Heisenberg triangular-lattice fragment of four spins with a staggered mode

With Pauli matrices X, Y, Z, and no cut-off on the quanta, whose energy is the unit,
H = h + a†a + gV(a + a†), g = 0.5,
h = 0.25(Z₁ + Z₂ + Z₃ + Z₄) + 0.25(X₁X₂ + Y₁Y₂ + Z₁Z₂ + X₂X₃ + Y₂Y₃ + Z₂Z₃ + X₂X₄ + Y₂Y₄ + Z₂Z₄ + X₃X₄ + Y₃Y₄ + Z₃Z₄),
V = Z₁ − Z₂ + Z₃ + Z₄.
Enclose the lowest energy E.

Bounds, which may include a small safety margin, are rounded outwards (lower ones down, upper ones up). Gaps come from the printed numbers.

h has the lowest level −1.500. With |A|² = A†A, dropping |a + gV|² leaves h − 0.25V² ≥ −5.146, where
V² = 4 − 2(Z₁Z₂ − Z₁Z₃ − Z₁Z₄ + Z₂Z₃ + Z₂Z₄ − Z₃Z₄).
The bound ignores the commutators
C = [h, V] = i(X₁Y₂ − Y₁X₂ − X₂Y₃ + Y₂X₃ − X₂Y₄ + Y₂X₄),
D = [V, C] = −4(X₁X₂ + Y₁Y₂ + X₂X₃ + Y₂Y₃ + X₂X₄ + Y₂Y₄),
C†C = 6 − 2(Z₁Z₂ − X₁X₃ − Y₁Y₃ − X₁X₄ − Y₁Y₄ + Z₂Z₃ + Z₂Z₄ − X₃X₄ − Y₃Y₄).

Eigenstates have ⟨[H, Va]⟩ = ⟨(C − V)a − gV²⟩ = 0. Adding cg times this and its adjoint turns the square into |a + g(1 − c)V − gcC|², and leaves h − g²[(1 + c²)V² − c(1 − c)D + c²C†C]. Its lowest level, a lower bound on E for any c, is at least −5.128 at c = 0.02, −5.121 at 0.03, −5.114 at 0.05, −5.131 at 0.1 and −5.193 at 0.15 (near the best of eleven values tried, 10 ms in all). For c = 0.05 the operator is
h − 0.250625V² + 0.011875D − 0.000625C†C = −1.00625 + 0.25(Z₁ + Z₂ + Z₃ + Z₄) + 0.2025(X₁X₂ + Y₁Y₂ + X₂X₃ + Y₂Y₃ + X₂X₄ + Y₂Y₄) + 0.7525(Z₁Z₂ + Z₂Z₃ + Z₂Z₄) − 0.00125(X₁X₃ + Y₁Y₃ + X₁X₄ + Y₁Y₄) − 0.50125(Z₁Z₃ + Z₁Z₄) + 0.24875(X₃X₄ + Y₃Y₄) − 0.25125Z₃Z₄.

The adiabatic bound works with the coordinate q = (a + a†)/2 instead. The zero-point energy of an oscillator of frequency κ gives a†a ≥ (1 − κ²)q² − (1 − κ)/2, and what is left can be minimized at each q. The lowest level of h + qV is concave in q, so it lies above its chords, and its slope is at most 4 in size. At q = −2.4, −2, …, 2.4 it is at least −9.671, −8.083, −6.501, −4.927, −3.372, −1.944, −1.501, −2.863, −4.372, −5.927, −7.501, −9.083, −10.671. With κ = 0.05 the worst piece is −1.173 − 3.955q + 0.9975q² − 0.475, at q ≈ 1.982, so E ≥ −5.569. A finer and wider grid gives −5.568 at κ = 0.05, and a coherent state at q = 2 gives E ≤ −5.082.

Ritz gives −2.802 with 1 quantum, −3.612 with 2, −4.491 with 4, −5.029 with 8 and −5.0869993 with 16. From below, E ≥ x if every 16×16 pivot Fₙ = h + n − x − (n + 1)g²VFₙ₊₁⁻¹V is positive, where a completed square shows Fₙ ≥ n/2 for large n. With that and Ritz at 35 quanta, E is in [−5.0870090, −5.0870088] (70 ms). Relative to the shift from h's level (≈ 3.59) the gaps are 1.6% (square), 0.75% (commutator) and 13% (adiabatic).

uncertified means | h | V² | D | C†C
lowest level at c = 0 | −1.26 | 15.56 | 4.54 | 12.00
at c = 0.05 | −1.22 | 15.70 | 3.74 | 12.00
Ritz state, with ⟨a†a⟩ ≈ 3.9 | −1.16 | 15.83 | 2.77 | 12.00

As g varies, with the lower bounds on the left:
g | square | commutator (c) | adiabatic (κ) | E | coherent state
0.125 | −1.694 | −1.680 (0.15) | −1.951 (0.6) | [−1.666, −1.665] | −1.653
0.25 | −2.323 | −2.290 (0.1) | −2.670 (0.25) | [−2.255, −2.254] | −2.236
0.375 | −3.467 | −3.430 (0.1) | −3.857 (0.1) | [−3.394, −3.393] | −3.383
0.5 | −5.146 | −5.114 (0.05) | −5.568 (0.05) | [−5.088, −5.087] | −5.082
0.75 | −10.075 | −10.055 (0.03) | −10.537 (0.05) | [−10.041, −10.040] | −10.039
1 | −17.045 | −17.032 (0.02) | −17.523 (0) | [−17.024, −17.023] | −17.022